Three strictly correlated electrons in a dot of 13 squares

In the continuous plane, the density ρ is constant on unit squares, listed with their lowest corners: A (0,0) 0.7, B (0,1) 0.45, C (1,1) 0.35, D (4,1) 0.15, E (2,2) 0.2, F (3,2) 0.15, G (4,2) 0.15, H (5,2) 0.1, J (1,3) 0.2, K (2,3) 0.15, L (3,3) 0.15, M (4,3) 0.1, P (2,4) 0.15. Pairs at distance d repel with w = 1/d. V is the least mean repulsion of any plan, a joint distribution of the 3 positions with density ρ.

Bounds on V are rounded outwards (lower ones down, upper ones up). Gaps come from the printed numbers.

With ∫rρ = (6.05, 6.05) and ∫r²ρ = 36.40, the mean d² of a pair is at most (36.40 − 73.21/3) ≈ 12.0, which would need a fixed centre of mass. As w is falling and convex in d², V ≥ 0.866.

A plan on cell centres becomes a continuous one, with the same distances, when all particles slide together across their cells. This one gives V ≤ 1.168:
probability | cells | d² | repulsion, rounded
0.15 | ABF | 1, 13, 10 | 1.000 + 0.277 + 0.316 = 1.593
0.05 | ACK | 2, 13, 5 | 0.707 + 0.277 + 0.447 = 1.431
0.15 | ACL | 2, 18, 8 | 0.707 + 0.236 + 0.354 = 1.297
0.15 | ACP | 2, 20, 10 | 0.707 + 0.224 + 0.316 = 1.247
0.05 | ADJ | 17, 10, 13 | 0.243 + 0.316 + 0.277 = 0.836
0.15 | AGJ | 20, 10, 10 | 0.224 + 0.316 + 0.316 = 0.856
0.1 | BDK | 16, 8, 8 | 0.250 + 0.354 + 0.354 = 0.958
0.1 | BEH | 5, 26, 9 | 0.447 + 0.196 + 0.333 = 0.976
0.1 | BEM | 5, 20, 5 | 0.447 + 0.224 + 0.447 = 1.118

For a lower bound, take any plan and round each coordinate up or down at random, independently and without bias, to a mesh of spacing h. That adds a variance of h²/6 on average, so if w″ ≤ κ the repulsion rises by at most κh²/6 for each pair and axis, or κh² in all. Lowering 1/d to (3c² − d²)/(2c³) for d < c makes κ = 2/c³. Whatever the plan, each cell's weight goes equally to its corners, giving node occupations m. So for any potential u on the nodes, the rounded plan costs at least the mesh bound, Σmu + min(repulsion − Σu), minimized over all their configurations. For h = 1 and c = 2.8, with an optimal u rounded:
y = 0, x = 0, 1: m = 0.175, 0.175; u = 0.197, 0.267
y = 1, x = 0, 1, 2, 4, 5: m = 0.2875, 0.375, 0.0875, 0.0375, 0.0375; u = 0.283, 0.377, 0.378, 0.174, 0.077
y = 2, x = 0, 1, 2, 3, 4, 5, 6: m = 0.1125, 0.2, 0.1375, 0.0875, 0.1125, 0.1, 0.025; u = 0.302, 0.406, 0.436, 0.377, 0.243, 0.111, 0.007
y = 3, x = 1, 2, 3, 4, 5, 6: m = 0.05, 0.1375, 0.1625, 0.1375, 0.0875, 0.025; u = 0.312, 0.367, 0.343, 0.22, 0.092, 0
y = 4, x = 1, 2, 3, 4, 5: m = 0.05, 0.125, 0.1125, 0.0625, 0.025; u = 0.191, 0.243, 0.232, 0.139, 0.048
y = 5, x = 2, 3: m = 0.0375, 0.0375; u = 0.092, 0.086
Rounded down, Σmu is 0.8358 and the minimum is 0.1033, with particles at (1, 0), (1, 3) and (4, 3).

Finer meshes, with upper bounds from sliding plans across cells of side h (the best of which stands for V in gap/V), give
h | nodes | c | mesh bound | κh², rounded up | V ≥ | V ≤ | gap/V | time
1 | 27 | 2.8 | 0.939 | 0.092 | 0.847 | 1.168 | 31% | 0.04 s
1/2 | 79 | 2.2 | 1.003 | 0.047 | 0.956 | 1.062 | 10% | 0.1 s
1/3 | 157 | 1.9 | 1.025 | 0.033 | 0.992 | 1.050 | 5.6% | 0.6 s
1/4 | 261 | 1.8 | 1.031 | 0.022 | 1.009 | 1.046 | 3.6% | 2 s
1/6 | 547 | 1.8 | 1.0338 | 0.0096 | 1.0242 | 1.0420 | 1.7% | 18 s

Averages over the finest plan (uncertified):
one electron in | the others' centre | nearest neighbour
A, around (0.5, 0.5) | (2.6, 2.6) | 2.1
B, around (0.5, 1.5) | (2.7, 2.2) | 2.2
C, around (1.5, 1.5) | (2.0, 2.2) | 1.8
D, around (4.5, 1.5) | (1.5, 2.5) | 3.3
E, around (2.5, 2.5) | (2.1, 1.9) | 2.6
F, around (3.5, 2.5) | (0.8, 1.5) | 2.9
G, around (4.5, 2.5) | (1.1, 1.9) | 3.2
H, around (5.5, 2.5) | (1.4, 1.9) | 3.2
J, around (1.5, 3.5) | (2.6, 1.5) | 2.8
K, around (2.5, 3.5) | (1.8, 1.1) | 2.8
L, around (3.5, 3.5) | (0.8, 1.1) | 3.0
M, around (4.5, 3.5) | (1.0, 1.3) | 3.2
P, around (2.5, 4.5) | (1.6, 1.4) | 3.0